Building the Kantorovich potential of three electrons on 9 sites of a triangular lattice

A finite lattice model has three electrons, at most one per site. Along two unit vectors at 60°, the sites are A (5,0), B (3,1), C (4,1), D (1,2), E (2,2), F (3,2), G (0,3), H (1,3), J (2,3):

         A
      B C
   D E F
  G H J

The Coulomb pair energy 36/r is rounded to w = 36, 21, 18, 14, 12, 10, 10, 8 at squared distances r² = 1, 3, 4, 7, 9, 12, 13, 19. The mean occupations are ρ = A 0.1, B 0.4, C 0.4, D 0.5, E 0.5, F 0.5, G 0.2, H 0.2, J 0.2. A plan is a mixture of configurations (lists of occupied sites) with these means, and V is the least mean repulsion of any plan. No quantum state with these occupations has less.

The pair energies are
   B  C  D  E  F  G  H  J
A 21 36 10 14 18  8 10 12
B    36 21 36 36 14 18 21
C       14 21 36 10 14 18
D          36 18 36 36 21
E             36 21 36 36
F                14 21 36
G                   36 18
H                      36

Given any potential u on the sites, call a configuration's repulsion minus its sum of u its net energy. If c is the lowest of the 84 net energies, averaging gives V ≥ c + Σ u_i ρ_i. Start from the Hartree potential Σ_{j≠i} w_ij ρ_j, rounded: u = A 50, B 74, C 62, D 61, E 79, F 72, G 57, H 75, J 74. The lowest is BGJ, with c = 53 − 74 − 57 − 74 = −152, so V ≥ −152 + 206.6 = 54.6.

If every lowest configuration has at most k electrons in a set S, but ρ(S) > k, raising u on S by δ gains δ(ρ(S) − k), until a fuller configuration ties. Each step scans many sets for an S with a large gain. It lists the configurations that are lowest, then one that ties with them soonest and its present net energy.
1. S = BCDEF has ρ = 2.3 but gets 1 from BGJ. BDJ has 2 there, at 63 − 74 − 61 − 74 = −146, so δ = 6. Now u = (50, 80, 68, 67, 85, 78, 57, 75, 74), c = −158, V ≥ 62.4.
2. S = DEF has ρ = 1.5 but gets at most 1 from BDJ, BFH, BGJ, CEG. BDF has 2 there, at 75 − 80 − 67 − 78 = −150, so δ = 8. Now u = (50, 80, 68, 75, 93, 86, 57, 75, 74), c = −166, V ≥ 66.4.
3. S = ABCEFJ has ρ = 2.1 but gets 2 from BDF, BDJ, BFH, CEG. AEF has 3 there, at 68 − 50 − 93 − 86 = −161, so δ = 5. Now u = (55, 85, 73, 75, 98, 91, 57, 75, 79), c = −176, V ≥ 66.9.
4. S = CDEFHJ has ρ = 2.3 but gets 2 from AEF, BDF, BDJ, BFH, CEG. CDE has 3 there, at 71 − 73 − 75 − 98 = −175, so δ = 1. Now u = (55, 85, 74, 76, 99, 92, 57, 76, 80), c = −178, V ≥ 67.2.
5. S = DEFGHJ has ρ = 2.1 but gets 2 from AEF, BDF, BDJ, BFH, CDE, CEG, CEH, CEJ. DEF has 3 there, at 90 − 76 − 99 − 92 = −177, so δ = 1. Now u = (55, 85, 74, 77, 100, 93, 58, 77, 81), c = −180, V ≥ 67.3.
6. S = ACDFGHJ has ρ = 2.1 but gets 2 from AEF, BDF, BDJ, BFH, CDE, CEG, CEH, CEJ, DEF, EFG. ADF has 3 there, at 46 − 55 − 77 − 93 = −179, so δ = 1. Now u = (56, 85, 75, 78, 100, 94, 59, 78, 82), c = −182, V ≥ 67.4.

The lowest configurations can now be mixed into ρ, and such a plan attains the bound:
probability | configuration | repulsion | sum of u
0.2 | BFH | 36 + 18 + 21 = 75 | 257
0.2 | CDE | 14 + 21 + 36 = 71 | 253
0.1 | AEF | 14 + 18 + 36 = 68 | 250
0.1 | BDF | 21 + 36 + 18 = 75 | 257
0.1 | BDJ | 21 + 21 + 21 = 63 | 245
0.1 | CDJ | 14 + 18 + 21 = 53 | 235
0.1 | CEG | 21 + 10 + 21 = 52 | 234
0.1 | EFG | 36 + 21 + 14 = 71 | 253
Hence V = 0.2·75 + 0.2·71 + 0.1·68 + 0.1·75 + 0.1·63 + 0.1·53 + 0.1·52 + 0.1·71 = 67.4, which is 35.54 below the mean field, Σ_{i<j} w_ij ρ_i ρ_j = 102.94. Relative to that 35.54, the gap was 36% initially, 14% after step 1, 1.4% after step 3 and 0.28% after step 5.

Other starting points would have given:
trial potential | u, rounded | lowest | V ≥ | gap
zero | 0, 0, 0, 0, 0, 0, 0, 0, 0 | AGJ | 38 | 83%
the Fermi–Amaldi potential, 2/3 of Σ_{j≠i} w_ij ρ_j | 33, 49, 41, 40, 53, 48, 38, 50, 49 | ABH, BGJ | 54.2 | 37%
the potential of ρ less the one unit of charge nearest the site (its own first) | 25, 52, 40, 43, 61, 54, 29, 46, 45 | CEG | 64.3 | 8.7%